Bounds on the magnetization curve of the spin-3/2 Heisenberg antiferromagnet on a modulated body-centred cubic lattice, J = (1, 3/4)

Spins 3/2 sit on an infinite body-centred cubic lattice with a periodic pattern of couplings. Its 3D cell has four sites (A1 to A4), and A2(−1,0,1) is A2 shifted by (−1,0,1) cells. Each cell's 16 bonds form two symmetry classes:
class 1, J₁ = 1: A1–A2, A1–A2(−1,0,1), A1–A4, A1–A4(−1,−1,0), A2–A3, A2–A3(1,−1,0), A3–A4, A3–A4(−1,0,−1) (making separate nets)
class 2, J₂ = 3/4: A1–A2(−1,0,0), A1–A2(0,0,1), A1–A4(−1,0,0), A1–A4(0,−1,0), A2–A3(1,0,0), A2–A3(0,−1,0), A3–A4(−1,0,0), A3–A4(0,0,−1) (making separate nets)
H = Σ J Sᵢ·Sⱼ − h Σ Sᶻᵢ counts each bond once, with ħ = 1. Bound the ground-state energy per site e at every h ≥ 0, and the field h* at which all spins become polarized.

Decimal bounds and ranges are rounded outwards (lower ends down, upper ends up). Gaps come from the rounded bounds.

Let c₁, c₂ be the mean of ⟨S·S⟩ over each class, and m that of ⟨Sᶻ⟩. Then e = 2c₁ + (3/2)c₂ − hm. A piece with total spin T has Tᶻ ≤ T, so any rising line under its levels, plotted against T, is an operator inequality in Tᶻ. Averaged over the piece's symmetry copies, it holds for these means in any state. S₁, S₂, … are a piece's spins as listed, and a sum of spins shares its letter with its quantum number.

The bond A1–A2 has levels −15/4, −11/4, −3/4, 9/4 at T = 0, 1, 2, 3, so c₁ ≥ max[−15/4, 2m − 15/4, 4m − 19/4, 6m − 27/4].
The bond A1–A2(−1,0,0) likewise gives c₂ ≥ max[−15/4, 2m − 15/4, 4m − 19/4, 6m − 27/4].
(a) On the eight-arm star {A1, A2, A4, A2(−1,0,0), A2(0,0,1), A4(−1,0,0), A4(0,−1,0), A2(−1,0,1), A4(−1,−1,0)}, K = S₂+…+S₉ and T = S₁+K give S₁·K = (1/2)T(T+1) − (1/2)K(K+1) − 15/8. Its lowest level for each T is −9/2, −6, −15/2, −9, −21/2, −12, −27/2, −15, −33/2, −18, −39/2, −8, 9/2, 18 at T = 1/2, 3/2, 5/2, 7/2, 9/2, 11/2, 13/2, 15/2, 17/2, 19/2, 21/2, 23/2, 25/2, 27/2, and Tᶻ averages to 9m. So
  4c₁ + 4c₂ ≥ max[−39/2, (207/2)m − 561/4, (225/2)m − 607/4, (243/2)m − 657/4].
(b) On the square {A1, A3, A2, A4} (opposite corners first), K = S₁+S₂, L = S₃+S₄ and T = K+L give K·L = (1/2)T(T+1) − (1/2)L(L+1) − (1/2)K(K+1). Its lowest level for each T is −12, −11, −9, −6, −2, 3, 9 at T = 0, 1, 2, 3, 4, 5, 6, and Tᶻ averages to 4m. So
  4c₁ ≥ max[−12, 4m − 12, 8m − 13, 12m − 15, 16m − 18, 20m − 22, 24m − 27].
(c) The square {A1, A3, A2(−1,0,0), A4(−1,0,0)} (opposite corners first) has the levels of (b), and Tᶻ averages to 4m. So
  4c₂ ≥ max[−12, 4m − 12, 8m − 13, 12m − 15, 16m − 18, 20m − 22, 24m − 27].

Minimizing e under these, with c₁ ≤ 9/4, c₂ ≤ 9/4 and |m| ≤ 3/2, gives a broken line:
h | optimal c₁, c₂ | optimal m | e ≥
0 to 1/2 | −3, −15/8 | 0 | −141/16
1/2 to 1 | −11/4, −17/8 | 1/4 | −139/16 − (1/4)h
1 to 7 | −39/16, −39/16 | 13/32 | −273/32 − (13/32)h
7 to 21/2 | −9/4, −9/4 | 1/2 | −63/8 − (1/2)h
21/2 to 14 | −3/2, −3/2 | 3/4 | −21/4 − (3/4)h
14 to 35/2 | −1/2, −1/2 | 1 | −7/4 − h
35/2 to 21 | 3/4, 3/4 | 5/4 | 21/8 − (5/4)h
above 21 | 9/4, 9/4 | 3/2 | 63/8 − (3/2)h
As e is concave in h, and its slope is at least −3/2, only the corners need proof, each by a positive combination of the inequalities. For example:
  h = 0: e = (3/2)(c₁ + c₂) + (1/2)c₁ ≥ −117/16 − 3/2 = −141/16
  h = 21/2: e = 2(c₁ − 3m) + (3/2)(c₂ − 3m) ≥ −15/2 − 45/8 = −105/8
  h = 21: e = 2(c₁ − 6m) + (3/2)(c₂ − 6m) ≥ −27/2 − 81/8 = −189/8

Trial states give upper bounds. In the cone state the spins have azimuth 0° at A1, 180° at A2, 0° at A3, 180° at A4 in every cell, and one polar angle θ. So e ≤ −(63/8) sin²θ + (63/8) cos²θ − (3/2)h cos θ, which is least at cos θ = (1/21)h, up to 1.
State 1 has A1 and A3 down and the rest up: c₁ = −9/4, c₂ = −9/4 and m = 0, so e ≤ −63/8.
State 2 has all spins up: c₁ = 9/4, c₂ = 9/4 and m = 3/2, so e ≤ 63/8 − (3/2)h.

The pieces are added one at a time below. Gaps are relative to 7.875, the size of the trial energy at h = 0. The last column is what the inequalities allow once e is at most the trial energy, before that is rounded.
h | e ≥ from bonds | with (a) | with (b) | with (c) | e ≤ | gap | m over its saturated value
0 | −13.125 | −9.188 | −8.813 | −8.813 | −7.875 (state 1) | 12% | ≤ 0.34
5 | −13.125 | −11.422 | −11.000 | −10.563 | −8.767 (cone) | 23% | ≤ 0.52
10 | −14.625 | −14.313 | −13.590 | −12.875 | −11.446 (cone) | 18% | 0.18 to 0.70
15 | −17.625 | −17.625 | −17.125 | −16.750 | −15.910 (cone) | 11% | 0.41 to 0.86
20 | −22.625 | −22.625 | −22.375 | −22.375 | −22.160 (cone) | 2.7% | 0.77 to 0.98

Above h = 21 the lower bound equals the polarized state's energy, so h* ≤ 21. The cone is lower than that state up to h = 21. So h* = 21 exactly.